He⁺ in a spherical cavity with a harmonic potential: hypervirial bounds

In atomic units, H = −½∇² − 2/r + 32r² acts in the 3D continuum region r < 0.5, with ψ = 0 at r = 0.5. Use moments of the density to locate E, the lowest level with ℓ = 1, and its force on the wall at r = R = 0.5, meaning −∂E/∂R at fixed potential. Levels are counted within that sector.

Bounds, including intermediate ones, are rounded outwards (lower ones down, upper ones up), and the e at which the search starts is rounded down. Gaps come from the printed numbers.

With r = ½x and e = ½E, u = r × (radial function) obeys −u″ + Qu = eu, where Q = 2/x² − 2/x + 4x². Let ∫u² dx = 1 and w = u′(1)². For g(0) = 0, the commutator with g∂ + ∂g gives ⟨Dg⟩ = g(1)w, where Dg = ½g‴ + 2(e − Q)g′ − Q′g. So
  g = x: w = 2e + 2⟨1/x⟩ − 16⟨x²⟩
  g = x²: w = 4e⟨x⟩ − 4⟨1/x⟩ + 6 − 24⟨x³⟩
  g = x³: w = 6e⟨x²⟩ − 5 + 10⟨x⟩ − 32⟨x⁴⟩
  g = x⁴: w = 8e⟨x³⟩ + 14⟨x²⟩ − 40⟨x⁵⟩
  g = x⁵: w = 10e⟨x⁴⟩ + 14⟨x²⟩ + 18⟨x³⟩ − 48⟨x⁶⟩
  g = x⁶: w = 12e⟨x⁵⟩ + 40⟨x³⟩ + 22⟨x⁴⟩ − 56⟨x⁷⟩
  g = x⁷: w = 14e⟨x⁶⟩ + 81⟨x⁴⟩ + 26⟨x⁵⟩ − 64⟨x⁸⟩
  g = x⁸: w = 16e⟨x⁷⟩ + 140⟨x⁵⟩ + 30⟨x⁶⟩ − 72⟨x⁹⟩
If Dg > 0 inside and g(1) ≤ 0, the two sides have opposite signs, so no level has that e. Dg is linear in e, so checking two energies excludes all between. The windows below are placed knowing the levels, from local-energy bounds.

The term 32r² is at least 0. Removing the wall at r = 0.5 lowers every level, to the Coulomb level n = 1 + 1 = 2, so E ≥ −2²/(2·2²) = −0.5000. The search therefore starts at e = −1.

g = 3x − 7x² + 4x³ has g(1) = 0 and
  x·Dg = e(6x − 28x² + 24x³) + 34 − 62x + 40x² − 48x³ + 168x⁴ − 128x⁵.
At e = −1 that is 34 − 68x + 68x² − 72x³ + 168x⁴ − 128x⁵, whose coefficients of x^j(1 − x)^(5 − j) are 34, 102, 136, 64, 126, 2.
At e = 8 that is 34 − 14x − 184x² + 144x³ + 168x⁴ − 128x⁵, which stays above 1.8 on 0 < x < 1, coming closest near x = 0.65.
This excludes −1 ≤ e ≤ 8.

g = x − 4x³ + 3x⁴ has g(1) = 0 and
  x·Dg = e(2x − 24x³ + 24x⁴) + 2 + 20x − 40x² + 26x³ + 128x⁵ − 120x⁶.
At e = 8 that is 2 + 36x − 40x² − 166x³ + 192x⁴ + 128x⁵ − 120x⁶, which stays above 1.9 on 0 < x < 1, coming closest near x = 0.
At e = 10 that is 2 + 40x − 40x² − 214x³ + 240x⁴ + 128x⁵ − 120x⁶, which stays above 0.79 on 0 < x < 1, coming closest near x = 0.62.
This excludes 8 ≤ e ≤ 10.

g = 2x − x² + 18x³ − 71x⁴ + 78x⁵ − 26x⁶ has g(1) = 0 and
  x·Dg = e(4x − 4x² + 108x³ − 568x⁴ + 780x⁵ − 312x⁶) + 8 − 96x + 180x² + 66x³ + 388x⁴ − 1148x⁵ + 2840x⁶ − 3744x⁷ + 1456x⁸.
At e = 10 that is 8 − 56x + 140x² + 1146x³ − 5292x⁴ + 6652x⁵ − 280x⁶ − 3744x⁷ + 1456x⁸, which stays above 4.3 on 0 < x < 1, coming closest near x = 0.13.
At e = 13 that is 8 − 44x + 128x² + 1470x³ − 6996x⁴ + 8992x⁵ − 1216x⁶ − 3744x⁷ + 1456x⁸, which stays above 0.52 on 0 < x < 1, coming closest near x = 0.58.
This excludes 10 ≤ e ≤ 13.

g = x − 28x³ − 154x⁴ + 1012x⁵ − 1827x⁶ + 1367x⁷ − 371x⁸ has g(1) = 0 and
  x·Dg = e(2x − 168x³ − 1232x⁴ + 10120x⁵ − 21924x⁶ + 19138x⁷ − 5936x⁸) + 2 + 140x − 280x² + 11996x³ − 54864x⁴ + 71429x⁵ − 10238x⁶ − 59706x⁷ + 102312x⁸ − 87488x⁹ + 26712x¹⁰.
At e = 27 that is 2 + 194x − 280x² + 7460x³ − 88128x⁴ + 344669x⁵ − 602186x⁶ + 457020x⁷ − 57960x⁸ − 87488x⁹ + 26712x¹⁰, which stays above 1.8 on 0 < x < 1, coming closest near x = 0.71.
At e = 35 that is 2 + 210x − 280x² + 6116x³ − 97984x⁴ + 425629x⁵ − 777578x⁶ + 610124x⁷ − 105448x⁸ − 87488x⁹ + 26712x¹⁰, which stays above 1.5 on 0 < x < 1, coming closest near x = 0.34.
This excludes 27 ≤ e ≤ 35.

Local-energy bounds show that the lowest level is the only one between e = 13 and 27, with the next Δ ≈ 38.5 higher. For each degree of g, linear programs extend chains of excluded windows inwards from those two values until the steps become small, each aimed part of the way to the known level and checked exactly. On what is left, any g with g(1) = 1 puts w between the extremes of Dg.
degree | new windows | e ≥ | e ≤ | gap/Δ | w ≥ | w ≤ | seconds
4 | 0 | 13 | 27 | 0.36 | 23 | 53 | 0.07
6 | 2 | 14 | 27 | 0.34 | 26 | 53 | 0.1
8 | 14 | 17.4 | 18.9 | 0.039 | 33.0 | 35.9 | 0.4
10 | 14 | 17.82 | 17.93 | 0.0029 | 33.77 | 33.99 | 0.5
12 | 16 | 17.8840 | 17.8916 | 2.0e-4 | 33.896 | 33.912 | 0.7
14 | 16 | 17.88650 | 17.88676 | 6.8e-6 | 33.90121 | 33.90170 | 0.9
The best of these give 35.77300 ≤ E ≤ 35.77352, and the force w/(2R³) = w/0.25 lies between 135.6048 and 135.6068.

The eigenfunction has e ≈ 17.89, ⟨1/x⟩ ≈ 1.918, ⟨x⟩ ≈ 0.5757 and ⟨x²⟩ ≈ 0.3567 (uncertified), so the first relation reads w ≈ 35.78 + 3.84 − 5.71 ≈ 33.9.